Bounds on the magnetization curve of the mixed-spin (1, 1/2) Heisenberg antiferromagnet on the square-octagon lattice with centred squares, J = (1, 1, 1)

Spins 1 (A sites) and 1/2 (B sites) sit on the infinite square-octagon lattice with centred squares. Its 2D cell has five sites (A1 to A4, B), and A3(0,−1) is A3 shifted by (0,−1) cells. Each cell's ten bonds form three symmetry classes:
class 1, J₁ = 1: A1–A2, A1–A4, A2–A3, A3–A4 (making squares)
class 2, J₂ = 1: A1–A3(0,−1), A2–A4(1,0) (making dimers)
class 3, J₃ = 1: A1–B, A2–B, A3–B, A4–B (spokes, making four-arm stars)
H = Σ J Sᵢ·Sⱼ − h Σ Sᶻᵢ counts each bond once, with ħ = 1. Bound the ground-state energy per site e at every h ≥ 0, and the field h* at which all spins become polarized.

Decimal bounds and ranges are rounded outwards (lower ends down, upper ends up), the cone's coefficient of sin²θ up and its highest h down. Gaps and the trial energy's size come from the rounded bounds.

Let c₁, c₂, c₃ be the mean of ⟨S·S⟩ over each class, and m that of ⟨Sᶻ⟩, which by site letter is m = (4/5)m(A) + (1/5)m(B). Then e = (4/5)c₁ + (2/5)c₂ + (4/5)c₃ − hm. A piece with total spin T has Tᶻ ≤ T, so any rising line under its levels, plotted against T, is an operator inequality in Tᶻ. Averaged over the piece's symmetry copies, it holds for these means in any state. S₁, S₂, … are a piece's spins as listed, and a sum of spins shares its letter with its quantum number.

The bond A1–A2 has levels −2, −1, 1 at T = 0, 1, 2, so c₁ ≥ max[−2, 2m(A) − 2, 4m(A) − 3].
The bond A1–A3(0,−1) likewise gives c₂ ≥ max[−2, 2m(A) − 2, 4m(A) − 3].
The bond B–A1 has levels −1, 1/2 at T = 1/2, 3/2, so c₃ ≥ max[−1, (3/2)m(A) + (3/2)m(B) − 7/4].
(a) On the square pyramid {B, A1, A3, A2, A4}, K = S₂+S₃, L = S₄+S₅ and T = S₁+K+L give S₁·K + S₁·L + K·L = (1/2)T(T+1) − (1/2)L(L+1) − (1/2)K(K+1) − 3/8. Its lowest level for each T is −6, −9/2, −2, 3/2, 6 at T = 1/2, 3/2, 5/2, 7/2, 9/2, and Tᶻ averages to 4m(A) + m(B). So
  4c₁ + 4c₃ ≥ max[−6, 6m(A) + (3/2)m(B) − 27/4, 10m(A) + (5/2)m(B) − 33/4, 14m(A) + (7/2)m(B) − 43/4, 18m(A) + (9/2)m(B) − 57/4].
(b) On the 5-site piece {A1, A2, A3(0,−1), B, A4}, K = S₄+S₅, L = S₂+S₃+K and T = S₁+L give 3S₁·L + 2S₄·S₅ = (3/2)T(T+1) − (3/2)L(L+1) + K(K+1) − 23/4. Its lowest level for each T is −19/2, −25/2, −25/2, −2, 23/2 at T = 1/2, 3/2, 5/2, 7/2, 9/2, and Tᶻ averages to 4m(A) + m(B). So
  6c₁ + 3c₂ + 5c₃ ≥ max[−25/2, 42m(A) + (21/2)m(B) − 155/4, 54m(A) + (27/2)m(B) − 197/4].

Minimizing e under these, with c₁ ≤ 1, c₂ ≤ 1, c₃ ≤ 1/2, |m(A)| ≤ 1 and |m(B)| ≤ 1/2, gives a broken line:
h | optimal c₁, c₂, c₃ | optimal m(A), m(B) | e ≥
0 to 17/14 | −25/68, −30/17, −1 | 2/17, 13/34 | −9/5 − (29/170)h
17/14 to 5/2 | −1/2, −16/9, −5/6 | 1/9, 1/2 | −16/9 − (17/90)h
5/2 to 7/2 | −1/2, −3/2, −5/8 | 1/4, 1/2 | −3/2 − (3/10)h
7/2 to 11/2 | −1/4, −1, −1/4 | 1/2, 1/2 | −4/5 − (1/2)h
11/2 to 13/2 | 1/4, 0, 1/8 | 3/4, 1/2 | 3/10 − (7/10)h
above 13/2 | 1, 1, 1/2 | 1, 1/2 | 8/5 − (9/10)h
As e is concave in h, and its slope is at least −9/10, only the corners need proof, each by a positive combination of the inequalities. For example:
  h = 0: e = (2/15)c₃ + (2/15)(6c₁ + 3c₂ + 5c₃) ≥ −2/15 − 5/3 = −9/5
  h = 7/2: e = (1/5)(−m(B)) + (2/5)(c₂ − 2m(A)) + (1/10)(8c₁ + 8c₃ − 20m(A) − 5m(B)) ≥ −1/10 − 4/5 − 33/20 = −51/20
  h = 13/2: e = (2/5)(−m(B)) + (2/5)(c₂ − 4m(A)) + (1/10)(8c₁ + 8c₃ − 36m(A) − 9m(B)) ≥ −1/5 − 6/5 − 57/20 = −17/4

Trial states give upper bounds. In the cone state the spins have azimuth 0° at A1, 165° at A2, 0° at A3, 165° at A4, 270° at B, advancing by 180° and 180° per cell along the axes, and one polar angle θ. So e ≤ −1.2245 sin²θ + (8/5) cos²θ − (9/10)h cos θ, which is least at cos θ ≈ 0.1593 h, up to 1.
State 1 has each class-1 square at its lowest level with T = Tᶻ = 0, and the other spins up: c₁ = −3/2, c₂ = 0, c₃ = 0 and m = 1/10, so e ≤ −6/5 − (1/10)h.
State 2 has all spins up: c₁ = 1, c₂ = 1, c₃ = 1/2 and m = 9/10, so e ≤ 8/5 − (9/10)h.

The pieces are added one at a time below. Gaps are relative to 1.224, the size of the trial energy at h = 0. The last column is what the inequalities allow once e is at most the trial energy, before that is rounded.
h | e ≥ from bonds | with (a) | with (b) | e ≤ | gap | m over its saturated value
0 | −3.200 | −2.000 | −1.800 | −1.224 (cone) | 47% | ≤ 0.43
1 | −3.300 | −2.100 | −1.971 | −1.300 (state 1) | 55% | ≤ 0.56
2 | −3.400 | −2.200 | −2.156 | −1.511 (cone) | 53% | ≤ 0.65
3 | −3.500 | −2.400 | −2.400 | −1.869 (cone) | 43% | 0.02 to 0.75
4 | −3.600 | −2.800 | −2.800 | −2.371 (cone) | 35% | 0.15 to 0.84
5 | −4.000 | −3.300 | −3.300 | −3.016 (cone) | 23% | 0.34 to 0.92
6 | −4.400 | −3.900 | −3.900 | −3.805 (cone) | 7.8% | 0.56 to 0.99

Above h = 13/2 the lower bound equals the polarized state's energy, so h* ≤ 13/2 = 6.5. The cone is lower than that state up to h = 6.276. Small tilts εu, with u = −1, 1, −1, 1, 0 on A1, A2, A3, A4, B and reversed with each step along the first or second axis, do better. As Σ(uᵢ − uⱼ)² is 16, 8 and 4 by class, they change a cell's energy by ε²/2 times hΣSᵢuᵢ² − ΣJSᵢSⱼ(uᵢ − uⱼ)² = 4h − 26, which is negative for h < 13/2. So h* = 13/2 exactly.